Weighted clusters for the spin-1 bilinear-biquadratic model on the J₁–J₂ face-centred cubic lattice, J = (1, 1), b = −1

Spins 1 sit on the infinite J₁–J₂ face-centred cubic lattice. Its 3D cell has one site (A), and A(1,0,0) is A shifted by (1,0,0) cells. Each cell's nine bonds form two symmetry classes:
class 1, J₁ = 1: A–A(1,0,0), A–A(0,1,0), A–A(0,0,1), A–A(1,−1,0), A–A(1,0,1), A–A(0,1,1) (first neighbours, making a connected net)
class 2, J₂ = 1: A–A(1,1,1), A–A(1,−1,1), A–A(1,−1,−1) (second neighbours, making separate nets)
H = Σ J [Sᵢ·Sⱼ + b (Sᵢ·Sⱼ)²] counts each bond once, with b = −1 and ħ = 1. Bound the ground-state energy per site, e.

Bounds are rounded outwards (lower ones down, upper ones up), and a tiny safety margin can shift even round values. Gaps and percentages come from the printed numbers.

Let c₁, c₂ be the means of ⟨S·S⟩ over each class and q₁, q₂ those of ⟨(S·S)²⟩ over each class. Then e = 6c₁ + 3c₂ − 6q₁ − 3q₂. One bond has S·S = −2, −1, 1 at total spin 0, 1, 2, with levels −6, −2, 0. Term by term, e ≥ −9 × 6 = −54.0000.

Any state bounds e from above. These repeat a unit along the given cell vectors, perhaps with commuting or disjoint gates on top, so that interval arithmetic can evaluate them on the infinite lattice.
optimized unit | repeated by | e ≤
one unentangled spin | (1,0,0) (0,1,0) (0,0,1) | −18 + 10⁻⁶
one 10-site cluster | (2,−1,1) (1,−1,−2) (0,2,0) | −18.6247
one 10-site cluster joined by three 3-site gates | (2,−1,1) (1,−1,−2) (0,2,0) | −18.8194

For Anderson's cluster bound, spread one cell's total couplings, 6 for c₁, 3 for c₂, −6 for q₁ and −3 for q₂, over the matching terms in a cluster, to make an operator W. Averaged over its symmetry copies, ⟨W⟩ = e in the ground state, so e ≥ λ for its lowest eigenvalue λ. The weights can be tuned, and other terms added with weights that cancel over equivalent places, since neither changes that average. These are six of 44 clusters tried with tuned weights, each the best trade-off of bound and simplicity in its size range, except III, picked as a weaker contrast:
I, a triangle: A, A(1,0,0), A(0,−1,−1)
II, a class-2 square with one of its 49 neighbours: A, A(1,1,1), A(2,0,0), A(1,−1,−1), A(1,0,0)
III, a 6-site simplex: A, A(1,0,0), A(0,0,−1), A(1,−1,0), A(0,−1,−1), A(1,−1,−1)
IV, a 6-site simplex with one of its 38 neighbours: A, A(1,0,0), A(0,0,−1), A(1,−1,0), A(0,−1,−1), A(1,−1,−1), A(−1,−2,−2)
V, a triangle with five of its 34 neighbours: A, A(1,0,0), A(0,−1,−1), A(1,−1,−1), A(0,0,−1), A(1,−1,0), A(1,−1,1), A(−1,1,−1)
VI, a 5-site simplex with five of its 38 neighbours: A, A(1,0,0), A(0,0,−1), A(1,−1,0), A(0,−1,−1), A(1,−1,−1), A(1,1,1), A(1,−1,1), A(−1,1,−1), A(−1,−1,−1)

The table has certified lower bounds on e, with the number of free weights in brackets. The gap is from a row's best bound to the best trial state's energy, relative to 6.8194, that state's depth below the infinite-temperature energy −12.
cluster | sites | bonds by class | equal weights | tuned weights | added pair terms | added four-site terms | gap | seconds
I | 3 | 2+1 | −30.0001 | none free | none free | not run | 164% | <0.1
II | 5 | 4+4 | −27.0001 | none free | none free | none free | 120% | 0.1
III | 6 | 12+3 | −27.2112 | none free | none free | none free | 123% | 0.2
IV | 7 | 12+4 | −25.3884 | −23.9477 (8) | none free | −23.9325 (14) | 75% | 1
V | 8 | 14+5 | −24.7728 | −23.1980 (16) | none free | −23.1966 (30) | 64% | 8
VI | 10 | 16+7 | −24.1719 | −22.3328 (10) | −22.2520 (12) | not run | 50% | 17
On VI, tuned weights close 34% of the gap from −24.1719 and added pair terms 1.5%. The 5 sites of II beat the 6 of III by 0.2111.

Number the sites of VI from 1 to 10. Each row's terms share its weight evenly.
for | terms | equal weight | mean in a ground state of that W | tuned weight
c₁ | 1–2, 1–3, 1–4, 1–5 | 1.5 | 0.027 | 5.29
c₁ | 2–3, 2–4, 3–5, 4–5 | 1.5 | −0.220 | 3.39
c₁ | 2–6, 3–6, 4–6, 5–6 | 1.5 | −0.385 | 2.43
c₁ | 2–7, 3–9, 4–8, 5–10 | 1.5 | −1.268 | −5.11
c₂ | 1–6 | 3/7 | −0.601 | 1.36
c₂ | 1–7, 1–8, 1–9, 1–10 | 12/7 | −0.377 | −0.06
c₂ | 2–5, 3–4 | 6/7 | −0.348 | 1.7
q₁ | 1–2, 1–3, 1–4, 1–5 | −1.5 | 1.817 | −0.84
q₁ | 2–3, 2–4, 3–5, 4–5 | −1.5 | 1.911 | 0.42
q₁ | 2–6, 3–6, 4–6, 5–6 | −1.5 | 2.217 | 0.06
q₁ | 2–7, 3–9, 4–8, 5–10 | −1.5 | 3.133 | −5.64
q₂ | 1–6 | −3/7 | 2.461 | 0.03
q₂ | 1–7, 1–8, 1–9, 1–10 | −12/7 | 2.212 | −3.28
q₂ | 2–5, 3–4 | −6/7 | 2.026 | 0.25
Equal weights let q₁ be 1.817 on 1–2 but 3.133 on the equivalent 2–7. Tuning gives these two terms the weights −0.21 and −1.4, and both means become 2.250 in a mixture of the tuned W's lowest states. For total Sᶻ = 2, 3, 4, 5, 6, W's lowest levels are −22.3415, −22.3415, −22.3415, −22.2985, −21.7392, and no other sector goes below the least of them. With these rounded weights, interval Cholesky factorization proves W ≥ −22.3415, so e ≥ −22.3415. The table's −22.3328 comes from a separate certificate, with the weights tuned to seven decimals.

That optimum still tells apart operators that the lattice makes equivalent. Added terms equalize the set below, the best of up to four tried, using one of the two further free weights.
added terms | mean beforehand | weight
(S·S)² on 6–7, 6–8, 6–9, 6–10 | 2.053 | −0.66
(S·S)² on 7–8, 7–9, 8–10, 9–10 | 2.292 | 0.66
The 14 earlier weights are now 4.53, 2.96, 2.54, −4.03, 2.23, −0.8, 1.57, −1.52, 0.28, −0.31, −4.45, 0.73, −4.09, 0.36. With this rounding, W ≥ −22.2540, so e ≥ −22.2540, a gain of 0.0875. The table's −22.2520 comes from a separate certificate, with all twelve free weights tuned to seven decimals.

The best lower bound is the table's entry for VI with added pair terms, whose certificate isn't printed. So −22.2520 ≤ e ≤ −18.8194, which is 0.8194 to 4.2520 below the unentangled state's −18.
uncertified mean | optimum of cluster VI | best trial state | difference × coefficient in e
c₁ | −0.2799 | −0.0945 | 1.1124
c₂ | −0.2140 | −0.0358 | 0.5346
q₁ | 2.2459 | 2.0405 | 1.2324
q₂ | 2.1516 | 1.9673 | 0.5529
The last column adds up to 3.4323, which differs from cluster VI's gap of 3.4326 owing to rounding.

Retuning cluster V, without added terms, at other values of b gives these bounds, beside its uncertified means:
b | e ≥ | c₁ | c₂ | q₁ | q₂
−1.75 | −38.6186 | −0.30 | −0.27 | 2.30 | 2.27
−1.5 | −33.4759 | −0.30 | −0.27 | 2.29 | 2.27
−1.25 | −28.3350 | −0.30 | −0.28 | 2.29 | 2.26
−0.75 | −18.0791 | −0.29 | −0.35 | 2.25 | 2.28
−0.5 | −13.1193 | −0.19 | −0.86 | 1.95 | 2.36
0 | −4.4149 | −0.13 | −1.21 | 1.36 | 2.24
Used as a trial state at another b, the original ground state has energy e + (6q₁ + 3q₂)(b + 1), which can't be below that row's bound. Since e ≤ −18.8194, b = 0 gives 6q₁ + 3q₂ ≥ (−4.4149 + 18.8194)/1 ≥ 14.404 and b = −1.75 gives 6q₁ + 3q₂ ≤ (−38.6186 + 18.8194)/(−0.75) ≤ 26.399.